SU(2) electrons at fillings 1/5, 9/10 and 11/10 of a Landau level that is 90% n = 1 and 10% n = 0, between two metal gates

Electrons with two degenerate flavours on the infinite plane are confined to a Landau level that is 90% n = 1 and 10% n = 0, with ν particles per flux quantum. Lengths are in magnetic lengths ℓ, and energies in e²/ℓ. Metal planes lie at distance 3 on both sides. The pair potential is v(r) = Σⱼ (−1)ʲ/√(r² + 36j²), summed over all integers j, with transform v̂(k) = 2π tanh(3k)/k. The level's form factor is F = 1 − (9/20)x, with x = k². We bound ε, the least interaction energy per particle less the uniform mean field, over all flavour states, in this projected model.

Bounds are rounded outwards: lower ones and their terms down, and upper ones (the trial states' energies) up. Gaps and percentages come from the printed numbers.

The guiding centres Rⱼ have a structure factor s = ⟨|Σⱼ exp(ik·Rⱼ)|²⟩/N ≥ 0, averaged over angles and without the mean density's peak. Write x = k² and [f] = ∫s f exp(−x/2) dx. A particle has on average aₘ = 2ν − 2(−1)ᵐ + [Lₘ] ≥ 0 partners of relative angular momentum m, with Laguerre's Lₘ(x). Swapping a pair's flavours gives −(−1)ᵐ, so the SU(2) generators' structure factor, also nonnegative, has moments [Lₘ]′ = 3 − (3/2)aₘ for even m and −3 + (1/2)aₘ for odd m. Pairs of holes can't be negative in number either, so aₘ ≥ 12 − 12/ν for odd m and 4 − 4/ν for even m. With U = (1 − (9/20)x)² v̂/(4π), ε = ε₀ + [U]/2, where ε₀ = −½∫U exp(−x/2) dx = −0.33766, rounded down. Since s ≥ 0, any W ≤ U has [W] ≤ [U], and any Y ≥ 0 has [Y] ≥ 0. A certificate is a W whose moment the constraints bound from below. Interval arithmetic proves each inequality for all x > 0.

ν = 1/5.
W = 0.173L₀ + 0.065L₁ + 0.1L₂ + 0.019L₃ = 0.357 − 0.322x + 0.157x²/2 − 0.019x³/6 ≤ U

x | 0.5 | 1 | 1.8 | 4 | 7.6 | 10 | 15
U | 0.4127 | 0.1505 | 0.0134 | 0.1600 | 1.062 | 1.937 | 4.268
W | 0.2152 | 0.1103 | 0.0133 | 0.1223 | 1.054 | 1.820 | 2.502

So [W] = 0.378 − 0.714ν + 0.173a₀ + 0.065a₁ + 0.1a₂ + 0.019a₃, and ε ≥ −0.33766 + 0.11760 = −0.22006.

ν = 9/10.
W = 0.04886L₀ − 0.000005L₁ + 0.051265L₂ − 0.000005L₃ − 0.000015L₄ + 0.000315L₅ = 0.100415 − 0.104025x + 0.05431x²/2 − 0.003085x³/6 + 0.00156x⁴/24 − 0.000315x⁵/120 ≤ U
Y = 0.00002L₀ − 0.00001L₁ + 0.00001L₂ − 0.00001L₃ + 0.00001L₄ − 0.00001L₅ = 0.00001 + 0.00003x − 0.00006x²/2 + 0.00007x³/6 − 0.00004x⁴/24 + 0.00001x⁵/120 ≥ 0

x | 0.5 | 1 | 1.4 | 2.4 | 4 | 7.4 | 10 | 16.8
U | 0.4127 | 0.1505 | 0.0578 | 0.0021 | 0.1600 | 0.9979 | 1.937 | 5.250
W | 0.0551 | 0.0231 | 0.0068 | 0.0020 | 0.0998 | 0.7459 | 1.649 | 5.244
Y | 0.00002 | 0.00002 | 0.00002 | 0.00002 | 0.0001 | 0.0002 | 0.0006 | 0.0261

So [W] − [Y]′ = 0.1994 − 0.20083ν + 0.04889a₀ + 0.05128a₂ + 0.00032a₅, and ε ≥ −0.33766 + 0.00932 = −0.32834.

ν = 11/10. Use the same certificate.

So [W] − [Y]′ ≥ 0.01526 + 0.04889(a₀ − 4/11) + 0.05128(a₂ − 4/11) + 0.00032(a₅ − 12/11), and ε ≥ −0.33766 + 0.00763 = −0.33003.

Upper bounds come from Hartree–Fock states with full flavours and one partly filled. Uniform occupation f of a flavour gives its particles fε₀. Each crystal starts as named and is iterated towards self-consistency, which changes its pattern where marked. One crystal that converged poorly, and one with nearly the same aₘ as another, are left out.

State | ν = 1/5 | ν = 9/10 | ν = 11/10
uniform occupation | −0.0675 | −0.3038 | −0.3100
stripes | −0.1597 (period 5.1) | −0.3117 (period 6.3) | −0.3164 (period 6.3)
triangular Wigner crystal | −0.1891 | −0.3142 (of holes) | −0.3184
triangular crystal of 2-particle bubbles | – | – | −0.3177 (relaxed to a honeycomb)

Optimized lower bounds follow, first from the pair constraints up to a given m, and last with one group of them left out.

Constraints | ν = 1/5 | ν = 9/10 | ν = 11/10 | Time
s ≥ 0 alone | −0.3377 | −0.3377 | −0.3377 | –
m ≤ 1 | −0.3377 | −0.3377 | −0.3377 | 0.04 s
m ≤ 3 | −0.2192 | −0.3310 | −0.3322 | 0.06 s
m ≤ 5 | −0.2076 | −0.3283 | −0.3300 | 0.07 s
m ≤ 7 | −0.2059 | −0.3283 | −0.3300 | 0.1 s
m ≤ 11 | −0.2059 | −0.3283 | −0.3300 | 0.2 s
m ≤ 15 | −0.2058 | −0.3283 | −0.3300 | 0.2 s
m ≤ 19 | −0.2056 | −0.3283 | −0.3300 | 0.3 s
m ≤ 19 without aₘ ≥ 0 | −0.3377 | −0.3377 | −0.3300 | –
m ≤ 19 without the flavour channel | −0.2056 | −0.3283 | −0.3300 | –
m ≤ 19 without hole pairs | – | – | −0.3377 | –

With gaps relative to the best trial energy:
At ν = 1/5, −0.2056 ≤ ε ≤ −0.1891 (8.7%); at maximal polarization, the pair constraints of the one partly filled flavour give ε ≥ −0.2054.
At ν = 9/10, −0.3283 ≤ ε ≤ −0.3142 (4.5%); at maximal polarization, the pair constraints of the one partly filled flavour give ε ≥ −0.3146.
At ν = 11/10, −0.3300 ≤ ε ≤ −0.3184 (3.6%); at maximal polarization, the pair constraints of the one partly filled flavour give ε ≥ −0.3188.

The first amplitudes at the relaxations' optima are uncertified, and 0 means under 0.0005.

m | 0 | 1 | 2 | 3 | 4 | 5 | 6 | 7
pseudopotential Vₘ | 0.416 | 0.244 | 0.245 | 0.131 | 0.0893 | 0.0656 | 0.0502 | 0.0395
ν = 1/5: aₘ with pair constraints | 0 | 0 | 0 | 0 | 0 | 0 | 0 | 0
in the best trial state | 0 | 0.01 | 0 | 0.17 | 0 | 0.71 | 0 | 1.38
ν = 9/10: aₘ with pair constraints | 0 | 3.47 | 0 | 2.36 | 3.22 | 0 | 1.54 | 5.28
in the best trial state | 0 | 3.56 | 0 | 3.56 | 0 | 3.56 | 0 | 3.56
ν = 11/10: aₘ with pair constraints | 0.36 | 3.93 | 0.36 | 3.03 | 3.00 | 1.09 | 1.62 | 5.41